Charge transfer with three strictly correlated electrons on 6 sites of a diamond lattice

A finite lattice model has three electrons, at most one per site. With coordinates in units of 1/√3, the sites are A (2,1,0), B (3,0,1), C (1,2,1), D (3,4,1), E (0,1,2), F (2,3,2). The Coulomb pair energy 100/r is rounded to w = 100, 61, 52, 43, 40 at squared distances r² = 1, 8/3, 11/3, 16/3, 19/3. For 0 ≤ x ≤ 1 the mean occupations are ρ = A 1 − x, B 0.3, C 0.9, D 0.2, E x, F 0.6. A plan is a mixture of configurations (lists of occupied sites) with these means, and V(x) is the least mean repulsion of any plan.

The pair energies are
    B   C  D   E   F
A 100 100 52  61  61
B      61 43  52  52
C         61 100 100
D             40 100
E                 61

Lower bounds. For a potential u on the sites, let c be the least of repulsion minus summed u over the 20 configurations. Averaging over a plan gives V(x) ≥ c + Σ u_i ρ_i(x), a line of slope u_E − u_A. Each u below is optimal at the stated x, and a configuration that attains c is in brackets.
1. At x = 0, u = (96, 48, 96, 0, 18, 48) has c = 261 − 240 = 21 (ABC) and Σuρ = 225.6 − 78x, so V ≥ 246.6 − 78x.
2. At x = 1, u = (30, 12, 108, 0, 60, 60) has c = 183 − 150 = 33 (AEF) and Σuρ = 166.8 + 30x, so V ≥ 199.8 + 30x.
3. Lines 1 and 2 cross at x ≈ 0.43, where u = (60, 12, 126, 0, 48, 48) has c = 213 − 186 = 27 (ACD) and Σuρ = 205.8 − 12x, so V ≥ 232.8 − 12x.
4. Lines 1 and 3 cross at x ≈ 0.21, where u = (96, 48, 126, 0, 48, 48) has c = 261 − 270 = −9 (ABC) and Σuρ = 252.6 − 48x, so V ≥ 243.6 − 48x.
5. Lines 2 and 3 cross at x ≈ 0.79, where u = (60, 12, 138, 0, 60, 60) has c = 261 − 258 = 3 (ACE) and Σuρ = 223.8, so V ≥ 226.8.

Upper bounds. At both ends, and wherever the highest line changes, a plan attains it:
x = 0: 0.5 ACF + 0.2 ABC + 0.2 ACD + 0.1 ABF costs 0.5·261 + 0.2·261 + 0.2·213 + 0.1·213 = 246.6.
Lines 1 and 4, x = 3/30 = 0.1: 0.5 ACF + 0.2 ABC + 0.1 ACD + 0.1 AEF + 0.1 BCD costs 0.5·261 + 0.2·261 + 0.1·213 + 0.1·183 + 0.1·165 = 238.8.
Lines 4 and 3, x = 10.8/36 = 0.3: 0.5 ACF + 0.2 BCE + 0.1 ACD + 0.1 AEF + 0.1 BCD costs 0.5·261 + 0.2·213 + 0.1·213 + 0.1·183 + 0.1·165 = 229.2.
Lines 3 and 5, x = 6/12 = 0.5: 0.4 ACF + 0.2 BCE + 0.2 CDE + 0.1 AEF + 0.1 BCF costs 0.4·261 + 0.2·213 + 0.2·201 + 0.1·183 + 0.1·213 = 226.8.
Lines 5 and 2, x = 27/30 = 0.9: 0.4 CEF + 0.2 BCE + 0.2 CDE + 0.1 AEF + 0.1 BCF costs 0.4·261 + 0.2·213 + 0.2·201 + 0.1·183 + 0.1·213 = 226.8.
x = 1: 0.5 CEF + 0.2 BCE + 0.2 CDE + 0.1 BEF costs 0.5·261 + 0.2·213 + 0.2·201 + 0.1·165 = 229.8.
Mixing neighbouring plans attains it in between, so V is exact throughout. Its greatest sag below its end-to-end chord is 12.36, and relative to that the largest gap was 120% with 2 lines and 28% with 3 or 4.

At a kink two potentials are optimal, so their difference stops a combination of counts n from fluctuating:
x | slope | in every optimal plan
0.1 | −78 → −48 | n(CE) = 1
0.3 | −48 → −12 | n(AB) = 1
0.5 | −12 → 0 | n(CEF) = 2
0.9 | 0 → 30 | n(AC) = 1
For any bias b between −48 and −12, V(x) − bx is least at x = 0.3.